Weighted clusters for the spin-1/2 Heisenberg model in a field on a 1/4-depleted simple cubic lattice, J = (1, 1), h = 2

Spins 1/2 sit on an infinite simple cubic lattice with 1/4 of its sites removed. Its 3D cell has three sites (A1, A2, B), and B(1,0,0) is B shifted by (1,0,0) cells. Each cell's six bonds form two symmetry classes:
class 1, J₁ = 1: A1–B, A1–B(1,0,0), A2–B, A2–B(1,0,0) (making one-dimensional strands)
class 2, J₂ = 1: A1–A2(0,1,0), A1–A2(0,0,1) (making chains)
H = Σ J Sᵢ·Sⱼ − h Σ Sᶻᵢ counts each bond once, with h = 2 and ħ = 1. Bound the ground-state energy per site, e.

Bounds are rounded outwards (lower ones down, upper ones up), and a tiny safety margin can shift even round values. Unless stated otherwise, gaps and percentages come from the printed numbers.

Let c₁, c₂ be the means of ⟨S·S⟩ over each class and m(A), m(B) those of ⟨Sᶻ⟩ over each letter's sites. Then e = (4/3)c₁ + (2/3)c₂ − (4/3)m(A) − (2/3)m(B). Let each bond take the field 0.5 |J| from an A site and 0.5 |J| from a B site. One bond splits by its total Sᶻ, with levels −0.75, 0.25, −0.25, 0.75. Term by term, e ≥ −2 × 0.75 = −1.5000.

Any state bounds e from above. These repeat a unit along the given cell vectors, perhaps with commuting or disjoint gates on top, so that interval arithmetic can evaluate them on the infinite lattice.
optimized unit | repeated by | e ≤
six unentangled spins | (1,0,0) (0,1,1) (0,1,−1) | −0.75 + 10⁻⁶
six spins with 12 commuting gates exp(−iθSᶻSᶻ), one a bond, in local axes | (1,0,0) (0,1,1) (0,1,−1) | −0.8284
one 12-site cluster | (2,0,0) (1,−1,−1) (0,1,−1) | −0.8031
one 12-site cluster joined by one 4-site, two 3-site and one 2-site gate | (2,0,0) (1,−1,−1) (0,1,−1) | −0.8344

For Anderson's cluster bound, spread one cell's total couplings, 4 for c₁, 2 for c₂, −4 for m(A) and −2 for m(B), over the matching terms in a cluster, to make an operator W. Averaged over its symmetry copies, ⟨W⟩ = 3e in the ground state, so e ≥ λ/3 for its lowest eigenvalue λ. The weights can be tuned, and other terms added with weights that cancel over equivalent places, since neither changes that average. These are six of 47 clusters tried with tuned weights, each the best trade-off of bound and simplicity in its size range, except V, picked as a weaker contrast:
I, A1 with its four neighbours: A1, A2(0,1,0), A2(0,0,1), B, B(1,0,0)
II, a class-1 bond with five of its six neighbours: A1, B, A2, B(1,0,0), A2(−1,0,0), A2(0,1,0), A2(0,0,1)
III, a class-1 bond with five of its six neighbours and two further sites: A1, B, A2, B(1,0,0), A1(−1,0,0), A2(0,1,0), A2(0,0,1), A1(0,−1,0), A1(0,0,−1)
IV, a class-1 square with its eight neighbours: A1, B, A2, B(1,0,0), A1(0,−1,0), A1(0,0,−1), A2(0,1,0), A2(0,0,1), A1(1,0,0), A1(−1,0,0), A2(1,0,0), A2(−1,0,0)
V, an octagon with four of its 14 neighbours: A1, B, A2, A1(0,−1,0), A2(0,−1,1), B(0,−1,1), A1(0,−1,1), A2(0,0,1), B(1,0,0), B(1,−1,1), B(0,−1,0), B(0,0,1)
VI, a class-1 square with its eight neighbours and two further sites: A1, B, A2, B(1,0,0), A1(1,0,0), A1(−1,0,0), A2(1,0,0), A2(−1,0,0), B(−1,0,0), B(2,0,0), A1(0,−1,0), A1(0,0,−1), A2(0,1,0), A2(0,0,1)

The table has certified lower bounds on e, with the number of free weights in brackets. The gap is from a row's best bound to the best trial state's energy, relative to that energy's magnitude, 0.8344.
cluster | sites | bonds by class | equal weights | tuned weights | added pair terms | added three-site terms | gap | seconds
I | 5 | 2+2 | −1.3621 | −0.9653 (1) | none free | none free | 16% | 0.2
II | 7 | 5+2 | −1.1223 | −0.9281 (8) | −0.9241 (18) | −0.9218 (42) | 10% | 0.9
III | 9 | 5+4 | −1.1877 | −0.9133 (10) | −0.9086 (30) | −0.9080 (112) | 8.8% | 3
IV | 12 | 8+4 | −1.0624 | −0.8930 (3) | −0.8868 (7) | −0.8860 (16) | 6.2% | 4
V | 12 | 10+4 | −0.9503 | −0.9344 (5) | −0.9325 (17) | −0.9304 (81) | 12% | 12
VI | 14 | 12+4 | −1.0595 | −0.8910 (5) | −0.8828 (15) | not run | 5.8% | 9
On VI, tuned weights close 75% of the gap from −1.0595 and added pair terms 3.6%. The 9 sites of III beat the 12 of V by 0.0224.

Number the sites of IV from 1 to 12. Each row's terms share its weight evenly.
for | terms | equal weight | mean in a ground state of that W | tuned weight
c₁ | 1–2, 1–4, 2–3, 3–4 | 2 | −0.309 | 3.02
c₁ | 2–10, 2–12, 4–9, 4–11 | 2 | −0.099 | 0.98
c₂ | 1–7, 1–8, 3–5, 3–6 | 2 | −0.395 | 2
m(A) | 1, 3 | −0.8 | −0.256 | −2.66
m(A) | 5, 6, 7, 8 | −1.6 | 0.421 | −0.87
m(A) | 9, 10, 11, 12 | −1.6 | 0.298 | −0.47
m(B) | 2, 4 | −2 | 0.318 | −2
Equal weights let m(A) be −0.256 on site 1 but 0.421 on the equivalent site 5. Tuning gives these two terms the weights −1.3 and −0.22, and both means become 0.165 in a mixture of the tuned W's lowest states. For total Sᶻ = 0, 1, 2, 3, 4, W's lowest levels are −2.5729, −2.6410, −2.6790, −2.6782, −2.6225, and no other sector goes below the least of them. With these rounded weights, interval Cholesky factorization proves W ≥ −2.6791, so e ≥ −0.8931. The table's −0.8930 comes from a separate certificate, with the weights tuned to seven decimals.

That optimum still tells apart operators that the lattice makes equivalent. Added terms equalize the sets (a) and (b) in turn, each the best of up to four tried, using two of the four further free weights.
set | added terms | mean just before its turn | weight
(a) | SˣSˣ + SʸSʸ on 1–3 | 0.152 | −0.29
(a) | SˣSˣ + SʸSʸ on 9–11, 10–12 | 0.271 | 0.29
(b) | Sᶻ₁Sᶻ₃ | 0.033 | −0.05
(b) | Sᶻ₉Sᶻ₁₁, Sᶻ₁₀Sᶻ₁₂ | 0.070 | 0.05
The seven earlier weights are now 2.82, 1.18, 2, −2.61, −0.89, −0.5, −2. With this rounding, W ≥ −2.6615, so e ≥ −0.8872, a gain of 0.0059. With unrounded weights, the two steps bring 95% and 5% of the gain. The table's −0.8868 comes from a separate certificate, with all seven free weights tuned to seven decimals.

The best lower bound is the table's entry for VI with added pair terms, whose certificate isn't printed. So −0.8828 ≤ e ≤ −0.8344, which is 0.0844 to 0.1328 below the unentangled state's −0.75. Diagonalizing 12 sites with periods (1,1,−1) (1,−1,1) (0,1,1) gives an uncertified −0.8718.
uncertified mean | optimum of cluster VI | best trial state | difference × coefficient in e
c₁ | −0.2386 | −0.2146 | 0.0320
c₂ | −0.2857 | −0.2260 | 0.0398
m(A) | 0.1839 | 0.1961 | −0.0163
m(B) | 0.1933 | 0.2043 | −0.0073
The last column adds up to 0.0482, which differs from cluster VI's gap of 0.0484 owing to rounding.

Retuning cluster IV, without added terms, at other values of h gives these bounds, beside its uncertified means:
h | e ≥ | c₁ | c₂ | m(A) | m(B)
0.5 | −0.7311 | −0.35 | −0.37 | 0.03 | 0.04
1 | −0.7615 | −0.33 | −0.36 | 0.08 | 0.08
1.5 | −0.8133 | −0.29 | −0.33 | 0.13 | 0.14
2.5 | −0.9984 | −0.18 | −0.22 | 0.24 | 0.25
3 | −1.1305 | −0.10 | −0.13 | 0.30 | 0.30
4 | −1.5001 | 0.17 | 0.17 | 0.46 | 0.46
Used as a trial state at another h, the original ground state has energy e + (−(2/3)m(A) − (1/3)m(B))(h − 2), which can't be below that row's bound. Since e ≤ −0.8344, h = 3 gives (2/3)m(A) + (1/3)m(B) ≤ (−1.1305 + 0.8344)/(−1) ≤ 0.297 and h = 1 gives (2/3)m(A) + (1/3)m(B) ≥ (−0.7615 + 0.8344)/1 ≥ 0.072.